Partition function of an Ising ferromagnet on a wheel of 8 spokes

Spins σ = ±1 on sites a to i have H = −ΣJσσ′ over 16 bonds.
J = 1: ab, ac, ad, ae, af, ag, ah, ai, bc, bi, cd, de, ef, fg, gh, hi
Bound ln Z at kT = 3.

Bounds are rounded outwards (lower ones down, upper ones up), and the gaps between them come from the printed numbers.

As a trial state, keep only the tree ab, ac, ad, ae, af, ag, ah, ai. Correlations multiply along it, with t = tanh(1/3) = 0.3215, so the other bonds' J⟨σσ⟩ are: bc via a, t²; bi via a, t²; cd via a, t²; de via a, t²; ef via a, t²; fg via a, t²; gh via a, t²; hi via a, t². Gibbs–Bogoliubov adds (8t²)/T to 9 ln 2 + 8 ln cosh(1/3), so ln Z ≥ 6.950. Retuning the tree's correlations gives 7.263, with ai moving most, to 0.64.

If a random tree contains each bond with probability ρ, then H is the mean of tree models with couplings J/ρ, and convexity bounds ln Z from above. With the two trees
ae, ag, ah, bc, bi, cd, de, fg
ab, ac, ad, af, ai, ef, gh, hi
equally likely, ln Z ≤ 9 ln 2 + 8 ln cosh(2/3) ≤ 7.899. Over all 2,205 spanning trees, ρ is the effective resistance: 47/105 on ab, ac, ad, ae, af, ag, ah, ai; 58/105 on bc, bi, cd, de, ef, fg, gh, hi. That gives 7.912.

Any n sites can hold Σρ ≤ n − 1, and within that limit the best ρ evens out |J|/ρ. The densest part is the whole graph, with Σ|J| = 16 for eight tree bonds. So ln Z ≤ 9 ln 2 + 8 ln cosh(2/3) ≤ 7.899, whatever the signs.

Splitting Z by the relative signs of some spins merges them into one, which feels the sum of their fields. Each line bounds one branch's ln Z with its own best ρ, after any constant ΣJσσ′/T among the merged spins.
a = b: field 2c + d + e + f + g + h + 2i; 1/3 + 8 ln 2 + 7 ln cosh(5/7) ≤ 7.531
a = −b: field d + e + f + g + h; −1/3 + 8 ln 2 + 5 ln cosh(3/5) + 2 ln cosh(1/3) ≤ 6.172
a = b = f: field 2c + d + 2e + 2g + h + 2i; 2/3 + 7 ln 2 + 6 ln cosh(7/9) ≤ 7.176
a = b = −f: field 2c + d + h + 2i; 7 ln 2 + 4 ln cosh(2/3) + 2 ln cosh(1/3) ≤ 5.792
a = −b = f: field d + 2e + 2g + h; 7 ln 2 + 4 ln cosh(2/3) + 2 ln cosh(1/3) ≤ 5.792
a = −b = −f: field d + h; −2/3 + 7 ln 2 + 6 ln cosh(1/3) ≤ 4.513
a = b = f = d: field 3c + 3e + 2g + h + 2i; 1 + 6 ln 2 + 2 ln cosh(1) + 3 ln cosh(7/9) ≤ 6.8549
a = b = f = −d: field c + e + 2g + h + 2i; 1/3 + 6 ln 2 + 3 ln cosh(7/9) + 2 ln cosh(1/3) ≤ 5.4298
a = b = −f = d: field 3c + e + h + 2i; 1/3 + 6 ln 2 + ln cosh(1) + 2 ln cosh(2/3) + 2 ln cosh(1/3) ≤ 5.4501
a = b = −f = −d: field c − e + h + 2i; −1/3 + 6 ln 2 + 2 ln cosh(2/3) + 3 ln cosh(1/3) ≤ 4.4042
a = −b = f = d: field c + 3e + 2g + h; 1/3 + 6 ln 2 + ln cosh(1) + 2 ln cosh(2/3) + 2 ln cosh(1/3) ≤ 5.4501
a = −b = f = −d: field −c + e + 2g + h; −1/3 + 6 ln 2 + 2 ln cosh(2/3) + 3 ln cosh(1/3) ≤ 4.4042
a = −b = −f = d: field c + e + h; −1/3 + 6 ln 2 + 5 ln cosh(1/3) ≤ 4.0984
a = −b = −f = −d: field −c − e + h; −1 + 6 ln 2 + 5 ln cosh(1/3) ≤ 3.4317
The table sums Z over these branches and those of further splits, giving each its own retuned tree for the lower bound. The spins are picked greedily for the upper bound, in an untimed search. Gaps are relative to ln Z − 9 ln 2, which by enumeration is 1.232.
spins merged | ln Z ≥ | ln Z ≤ | gap | time
ab | 7.333 | 7.760 | 35% | 0.09 s
abf | 7.404 | 7.628 | 18% | 0.08 s
abfd | 7.437 | 7.548 | 9.0% | 0.1 s
abfdh | 7.470 | 7.471 | 0.081% | 0.03 s

Of eight rings of 3 bonds, none is frustrated; of eight rings of 4 bonds, none is frustrated. Enumeration gives the levels −16 (×2), −10 (×16), −8 (×16), −6 (×16), … and ln Z = 7.470. Bethe's choice ρ = 1 gives 7.111, which the bounds already show to be too low. At other temperatures, without branching, ln Z is bounded as follows.
T | tree ≥ | exact | reweighted ≤
12 | 6.27 | 6.30 | 6.35
6 | 6.40 | 6.50 | 6.68
3/2 | 11.51 | 11.55 | 11.90
3/4 | 22.02 | 22.03 | 22.07